Zero-range trimers of two identical ¹⁷⁴Yb bosons and one ⁵³Cr atom

Two identical ¹⁷⁴Yb bosons and one ⁵³Cr atom are at rest in the continuum, with orbital angular momentum L = 0. Units are such that ħ²/2m = 53/174 and 1. The ¹⁷⁴Yb–⁵³Cr pairs alone have zero-range s-wave forces, which act only while the third particle's wave number q is below Λ = 1. The scattering length is a = −20, −200, −1000, ∞, 5000, 300 or 10. Enclose the trimers' energies E = −B.

Bounds and ranges are rounded outwards (lower ends down, upper ends up), with λ rounded up. Percentage excesses and successive ratios come from the printed bounds.

Counting levels. Below the dimer threshold, the number of levels under −B equals the number of eigenvalues above 1 of the Skorniakov–Ter-Martirosian kernel K(q, q′) on 0 < q < Λ (Birman–Schwinger). With k = ħ²/2m, a pair ij and its spectator l have kinetic energy κp² + νq², where κ = kᵢ + kⱼ and ν = kₗ + kᵢkⱼ/κ, and d(q) is the pair's inverse scattering amplitude. Passing a particle k from a pair κ to a pair κ′ contributes w/(π sin φ) times the Legendre function Q₀(z) = artanh(1/z), where sin φ = k/√(κκ′) and w counts the exchanges:
¹⁷⁴Yb–⁵³Cr has κ = 227/174 and ν ≈ 0.5381, so d(q) = √(0.4124q² + 0.7665B) − 1/a;
w = 1 and sin φ ≈ 0.7665 give K ≈ 0.4153 Q₀[((227/174)q² + (227/174)q′² + B)/(2qq′)]/√(d(q) d(q′)).
These decimals are rounded, and everything is calculated from the unrounded κ, ν and sin φ.

Scale invariance. At B = 1/a = 0 and without the cut-off, K multiplies q^(is − 1/2) by 2w sinh(φs)/[s sin 2φ cosh(πs/2)]. At s = 0 and φ ≈ 0.87340 this becomes 2wφ/sin 2φ, which is at most λ = 1.775. It falls to 1 at s₀ ∈ [0.81057, 0.81058], so when every a is infinite there is an Efimov tower, with energy ratios tending to exp(2π/s₀) ≈ 2325. Since Q₀ is positive and falls as B grows, Schur's test rules out levels below −B if d(q) ≥ λq√(ν/κ) for all q < Λ. Take a = ∞. The worst q is Λ, so B ≤ κ(λΛ√(ν/κ) + 1/a)² − νΛ² ≤ 1.16.

Sharper tests. A trace of K² or K⁴ below 1 also excludes levels. For two-sided bounds, K is interpolated at n Gauss points on each of about 8 panels (more at shallower depths). Analyticity bounds the error in the Hilbert–Schmidt norm by a δ ∝ 3⁻ⁿ, and no eigenvalue moves by more. For the lowest level:
test | B ≥ | B ≤ | its excess over the best lower bound | time
Schur's test | – | 1.16 | 22106% | <0.01 s
tr K² < 1 | – | 0.00774 | 48% | 0.04 s
tr K⁴ < 1 | – | 0.0053620 | 2.6% | 0.05 s
n = 7, δ ≈ 0.11 | 0.00027 | 0.015 | 187% | 0.1 s
n = 10, δ ≈ 0.0041 | 0.00500 | 0.00546 | 4.5% | 0.06 s
n = 14, δ ≈ 5.1×10⁻⁵ | 0.005221 | 0.005227 | 0.062% | 0.08 s
n = 19, δ ≈ 2.1×10⁻⁷ | 0.005223762 | 0.005223807 | 0.00086% | 0.1 s
At that level K's largest eigenvalues in size are about 1.000, 0.338, 0.117, 0.044 and 0.017; all but the 1 are slack in the traces. As the depth below threshold shrinks, the three highest eigenvalues rise (uncertified; the trace runs over all, unrounded):
depth | first | second | third | tr K²
0.5 | 0.2163 | 0.0133 | 0.00109 | 0.04696
0.05 | 0.6463 | 0.1275 | 0.0289 | 0.4349
0.005 | 1.006 | 0.3428 | 0.1190 | 1.145
0.0005 | 1.236 | 0.5733 | 0.2528 | 1.938
5×10⁻⁵ | 1.382 | 0.7784 | 0.4033 | 2.743
5×10⁻⁷ | 1.544 | 1.086 | 0.6929 | 4.358
5×10⁻⁹ | 1.625 | 1.284 | 0.9295 | 5.973

The spectrum, with n = 19 (14 for the last column) and up to five levels. Depths are measured from the threshold.
a | threshold B | depths of the levels | any other is shallower than
−20 | 0 | none found | 5×10⁻¹²
−200 | 0 | [0.004118, 0.004119] | 5×10⁻¹²
−1000 | 0 | [0.004996, 0.004997] | 5×10⁻¹²
∞ | 0 | [0.0052237, 0.0052239]; [2.2359×10⁻⁶, 2.2360×10⁻⁶]; [9.6165×10⁻¹⁰, 9.6175×10⁻¹⁰] | 5×10⁻¹²
5000 | 5.218×10⁻⁸ | [0.005269, 0.005270]; [3.228×10⁻⁶, 3.229×10⁻⁶]; [2.007×10⁻⁸, 2.008×10⁻⁸] | 5×10⁻¹²
300 | 1.450×10⁻⁵ | [0.005990, 0.005992]; [1.966×10⁻⁵, 1.967×10⁻⁵] | 1×10⁻⁹
10 | 0.01305 | [0.02843, 0.02844] | 1×10⁻⁶
At a = ∞ successive ratios lie in [2336, 2337] and [2324, 2326], against the limit of about 2325. At a = −200 and −1000 the trimer is Borromean, as no pair binds.